Weighted clusters for the spin-1 bilinear-biquadratic model on a 1/5-depleted body-centred cubic lattice, J = (0.4, 1), b = 0.2

Spins 1 sit on an infinite body-centred cubic lattice with 1/5 of its sites removed. Its 3D cell has four sites (A1 to A4), and A2(1,0,0) is A2 shifted by (1,0,0) cells. Each cell's twelve bonds form two symmetry classes:
class 1, J₁ = 0.4: A1–A2, A1–A2(1,0,0), A1–A4, A1–A4(1,0,0), A2–A3, A2–A3(−1,0,0), A3–A4, A3–A4(1,0,0) (making one-dimensional strands)
class 2, J₂ = 1: A1–A3(0,−1,0), A1–A3(1,−1,0), A2–A4(0,0,−1), A2–A4(−1,0,−1) (making chains)
H = Σ J [Sᵢ·Sⱼ + b (Sᵢ·Sⱼ)²] counts each bond once, with b = 0.2 and ħ = 1. Bound the ground-state energy per site, e.

Bounds are rounded outwards (lower ones down, upper ones up). Gaps and percentages come from the printed numbers.

Let c₁, c₂ be the means of ⟨S·S⟩ over each class and q₁, q₂ those of ⟨(S·S)²⟩ over each class. Then e = 0.8 c₁ + c₂ + 0.16 q₁ + 0.2 q₂. One bond has S·S = −2, −1, 1 at total spin 0, 1, 2, with levels −0.48, −0.32, 0.48 in class 1; −1.2, −0.8, 1.2 in class 2. Term by term, e ≥ −2 × 0.48 − 1.2 = −2.1600.

Any state bounds e from above. These repeat a unit along the given cell vectors, perhaps with commuting or disjoint gates on top, so that interval arithmetic can evaluate them on the infinite lattice.
optimized unit | repeated by | e ≤
eight unentangled spins | (1,0,0) (1,−1,1) (0,1,1) | −1.08 + 10⁻⁶
four 6-site clusters | (3,0,0) (1,−1,1) (0,1,1) | −1.1857
two 8-site clusters joined by five 3-site gates | (2,0,0) (1,−1,−1) (0,1,−1) | −1.2205

For Anderson's cluster bound, spread one cell's total couplings, 3.2 for c₁, 4 for c₂, 0.64 for q₁ and 0.8 for q₂, over the matching terms in a cluster, to make an operator W. Averaged over its symmetry copies, ⟨W⟩ = 4e in the ground state, so e ≥ λ/4 for its lowest eigenvalue λ. The weights can be tuned, and other terms added with weights that cancel over equivalent places, since neither changes that average. These are six of 42 clusters tried with tuned weights, each the best trade-off of bound and simplicity in its size range, except V, picked as a weaker contrast:
I, a class-1 bond with two of its ten neighbours: A1, A2, A2(1,0,0), A3(0,−1,0)
II, A1 with four of its six neighbours: A1, A2, A2(1,0,0), A3(0,−1,0), A3(1,−1,0)
III, A1 with four of its six neighbours and two further sites: A1, A3(0,−1,0), A3(1,−1,0), A4, A4(1,0,0), A1(1,0,0), A1(−1,0,0)
IV, A1 with its six neighbours and one further site: A1, A2, A2(1,0,0), A3, A4, A4(1,0,0), A3(0,−1,0), A3(1,−1,0)
V, a class-1 square with four of its twelve neighbours: A1, A2, A3, A4, A3(0,−1,0), A4(0,0,−1), A1(−1,1,0), A2(1,0,1)
VI, A1 with its six neighbours and three further sites: A1, A2, A2(1,0,0), A3, A4, A4(1,0,0), A3(0,−1,0), A3(1,−1,0), A1(1,0,0), A1(−1,0,0)

The table has certified lower bounds on e, with the number of free weights in brackets. The gap is from a row's best bound to the best trial state's energy, relative to 1.7005, that state's depth below the infinite-temperature energy 0.48.
cluster | sites | bonds by class | equal weights | tuned weights | added pair terms | added four-site terms | gap | seconds
I | 4 | 2+1 | −1.6087 | −1.6087 (2) | none free | none free | 23% | <0.1
II | 5 | 2+2 | −1.4435 | none free | −1.4432 (2) | none free | 13% | 0.1
III | 7 | 4+4 | −1.5545 | −1.4397 (4) | −1.4388 (8) | −1.4388 (9) | 13% | 0.4
IV | 8 | 8+2 | −1.4474 | −1.3680 (6) | −1.3572 (12) | −1.3571 (21) | 8.0% | 1
V | 8 | 4+4 | −1.5623 | none free | none free | none free | 20% | 0.1
VI | 10 | 12+4 | −1.4665 | −1.3571 (12) | −1.3464 (24) | not run | 7.4% | 24
On VI, tuned weights close 44% of the gap from −1.4665 and added pair terms 4.3%. The 7 sites of III beat the 8 of V by 0.1235.

Number the sites of VI from 1 to 10. Each row's terms share its weight evenly.
for | terms | equal weight | mean in a ground state of that W | tuned weight
c₁ | 1–2, 1–3 | 8/15 | −0.969 | 1.604
c₁ | 1–5, 1–6 | 8/15 | −0.969 | 1.607
c₁ | 2–4, 3–4 | 8/15 | −1.224 | 0.023
c₁ | 2–10, 3–9 | 8/15 | −1.151 | −0.03
c₁ | 4–5, 4–6 | 8/15 | −1.224 | 0.024
c₁ | 5–10, 6–9 | 8/15 | −1.151 | −0.028
c₂ | 1–7, 1–8 | 2 | −1.278 | 3.487
c₂ | 7–10, 8–9 | 2 | −1.494 | 0.513
q₁ | 1–2, 1–3 | 8/75 | 1.953 | 0.26
q₁ | 1–5, 1–6 | 8/75 | 1.953 | 0.261
q₁ | 2–4, 3–4 | 8/75 | 2.204 | 0.019
q₁ | 2–10, 3–9 | 8/75 | 2.099 | 0.04
q₁ | 4–5, 4–6 | 8/75 | 2.204 | 0.02
q₁ | 5–10, 6–9 | 8/75 | 2.099 | 0.04
q₂ | 1–7, 1–8 | 0.4 | 2.203 | 0.611
q₂ | 7–10, 8–9 | 0.4 | 2.573 | 0.189
Equal weights let c₂ be −1.494 on 7–10 but −1.278 on the equivalent 1–7. Tuning gives these two terms the weights 0.26 and 1.7, and both means become −1.289 in a mixture of the tuned W's lowest states. For total Sᶻ = 1, 2, 3, 4, 5, W's lowest levels are −5.4283, −5.4283, −5.4283, −5.4038, −5.3683, and no other sector goes below the least of them. With these rounded weights, interval Cholesky factorization proves W ≥ −5.4284, so e ≥ −1.3571.

That optimum still tells apart operators that the lattice makes equivalent. Added terms equalize the set below, the best of up to four tried, using one of the twelve further free weights.
added terms | mean beforehand | weight
S·S on 1–4 | 0.851 | −0.552
S·S on 2–5, 3–6 | 0.999 | 0.552
The 16 earlier weights are now 1.808, 1.808, −0.176, −0.036, −0.169, −0.035, 3.513, 0.487, 0.272, 0.272, 0.022, 0.023, 0.027, 0.024, 0.635, 0.165. With this rounding, W ≥ −5.3878, so e ≥ −1.3470, a gain of 0.0101. The table's −1.3464 comes from a separate certificate, with all 24 free weights tuned to seven decimals.

The best lower bound is the table's entry for VI with added pair terms, whose certificate isn't printed. So −1.3464 ≤ e ≤ −1.2205, which is 0.1405 to 0.2664 below the unentangled state's −1.08. Diagonalizing 12 sites with periods (2,−1,0) (1,1,0) (1,0,1) gives an uncertified −0.7623, which the upper bound rules out for the infinite lattice.
uncertified mean | optimum of cluster VI | best trial state | difference × coefficient in e
c₁ | −1.0821 | −0.9218 | 0.1282
c₂ | −1.2609 | −1.2349 | 0.0260
q₁ | 2.0633 | 1.9225 | −0.0225
q₂ | 2.2504 | 2.2207 | −0.0059
The last column adds up to 0.1258, which differs from cluster VI's gap of 0.1259 owing to rounding.

Retuning cluster IV, without added terms, at other values of b gives these bounds, beside its uncertified means:
b | e ≥ | c₁ | c₂ | q₁ | q₂
−0.4 | −3.8137 | −0.98 | −1.36 | 2.02 | 2.56
−0.2 | −2.9827 | −1.00 | −1.36 | 2.02 | 2.51
0 | −2.1655 | −1.02 | −1.35 | 2.02 | 2.43
0.4 | −0.5988 | −1.03 | −1.28 | 1.99 | 2.16
0.6 | 0.0273 | −0.61 | −0.92 | 1.59 | 1.13
1 | 0.9212 | −0.23 | −0.91 | 1.23 | 1.03
Used as a trial state at another b, the original ground state has energy e + (0.8 q₁ + q₂)(b − 0.2), which can't be below that row's bound. Since e ≤ −1.2205, b = 0.6 gives 0.8 q₁ + q₂ ≥ (0.0273 + 1.2205)/0.4 ≥ 3.119 and b = −0.4 gives 0.8 q₁ + q₂ ≤ (−3.8137 + 1.2205)/(−0.6) ≤ 4.322.